Does a four-body molecule of mass ratio 5/3 lie below its two atoms?

In the 3D continuum and in atomic units, two particles of mass 5/3 and charge 1 and two of mass 1 and charge −1 interact by Coulomb forces alone. No exchange symmetry is imposed. Bound E, the bottom of the spectrum at zero total momentum.

Final and intermediate bounds are rounded outwards (lower ones down, upper ones up), with their coefficients rounded in the safe direction. Gaps come from the printed bounds.

1. Hylleraas and Ore's state. Call the positive particles 3 and 4, a distance R apart. Take ψ = φ + χ, with φ = exp(−(9r₁₃ + r₁₄ + 9r₂₄ + r₂₃)/2) and χ the same with 1 and 2 swapped. ψ is also unchanged by swapping 3 with 4, or (1, 2) with (3, 4). So the two repulsions, the four attractions and the four ⟨p²⟩ are each equal, and χ² counts as φ². At fixed R the integrals over 1 and 2 factor into convolutions, here divided by 4π.
For φ², in units of 1/64000, e^(−9r) with e^(−r) gives f = −(9/R − 180)e^(−R) + (9/R + 20)e^(−9R). A factor 1/r on the first gives g = −(20/R − 800)e^(−R) + (20/R)e^(−9R) and one on the second gives h = (180/R)e^(−R) − (180/R + 800)e^(−9R).
The norm is ∫f²R² = 5367808/729, each repulsion is ∫f²R = 555760/81 + 81·ln(25/9) ≈ 6943.99, and the attractions are ∫fgR² = 2713600/81 and ∫fhR² = 5089280/729. By parts, each p² gives (9∫fgR² + ∫fhR²)/2 ≈ 154246.
For φχ, in units of 1/1500, e^(−5r) with e^(−5r) gives f = (3 + 15R + 25R²)e^(−5R). A factor 1/r on the first gives g = (15 + 75R)e^(−5R).
The norm is ∫f²R² = 0.297, each repulsion is ∫f²R = 3/4, and the attractions are ∫fgR² = 0.945. With θ the angle at 1, ∇₁φ·∇₁χ = (9/2 + (41/2)·cos θ)φχ, and by parts 1 + cos θ averages like 0.4/r₁₃. So each p² gives 8.2∫fgR² − 16∫f²R² = 2.997.
Adding them with the weights 1 and (128/3)², the squared ratio of their units, ⟨pᵢ²⟩ ≤ 20.2055 for all four, and the four attractions less the two repulsions are at least 9.01166. As Σ 1/(2mᵢ) = 1.6, the best dilation gives E ≤ −9.01166²/(4·1.6·20.2055) ≤ −0.6280.

2. Equal shares. Drop the repulsions, and let each particle split its kinetic energy equally among its attractive pairs. Each of the 4 pairs is a hydrogen atom, ak² − 1/r ≥ −1/(4a), where k is conjugate to r and a = 3/20 + 1/4 = 0.4. So E ≥ −4/(4·0.4) = −2.5.

3. Tuned shares. Write the momenta as Q/2 + uᵢ for the positive particles and −Q/2 + vⱼ for the negative ones, where Σ uᵢ = Σ vⱼ = 0. Let S = Σ uᵢ² and S′ = Σ vⱼ². The commutators of rᵢⱼ with uᵢ, −vⱼ and Q are 1/2, 1/2 and 1 times the canonical one. The kinetic energy is 0.3S + S′/2 + 0.4Q². Since (1/2)·0.51 + (1/2)·0.658 + 0.416 = 1, k = 0.51uᵢ − 0.658vⱼ + 0.416Q is conjugate to rᵢⱼ, and Σ k² ≤ 0.5202S + 0.86593S′ + 0.69223Q². With a = 0.576, aΣ k² is at most the kinetic energy, term by term, so E ≥ −4/(4·0.576) = −125/72 ≥ −1.7362.

4. Onsager's argument. Split 1/r = w + s with s = δ/(e^(δr) − 1). At wavenumber cδ, w's Fourier transform is proportional to 1/c² − Σ 2n/(n² + c²)², which is positive (Mathieu). So Σ qᵢqⱼw ≥ 0 with i = j included, and w(0) = δ/2. The w terms of all pairs are at least −(2 + 2)δ/4. Of the s terms keep only the attractions, with the last step's a and Hulthén's ak² − s ≥ −(1 − aδ)²/(4a):
E ≥ −4(1 − 0.576δ)²/(4·0.576) − δ ≥ −1.7362 + δ − 0.576δ². At δ = 0.87, E ≥ −1.3022.

Result: −1.3022 ≤ E ≤ −0.6280. Relative to the binding of two separate atoms, 5/8, the gaps are 300% (equal shares), 177% (tuned shares) and 108% (Onsager). Two separate atoms of reduced mass 5/8 have the energy −5/8. The trial state is at least 0.48% lower, so the system can't split that way (an ion and a free particle aren't examined). Both energies scale with the reduced mass, so that holds at every mass ratio.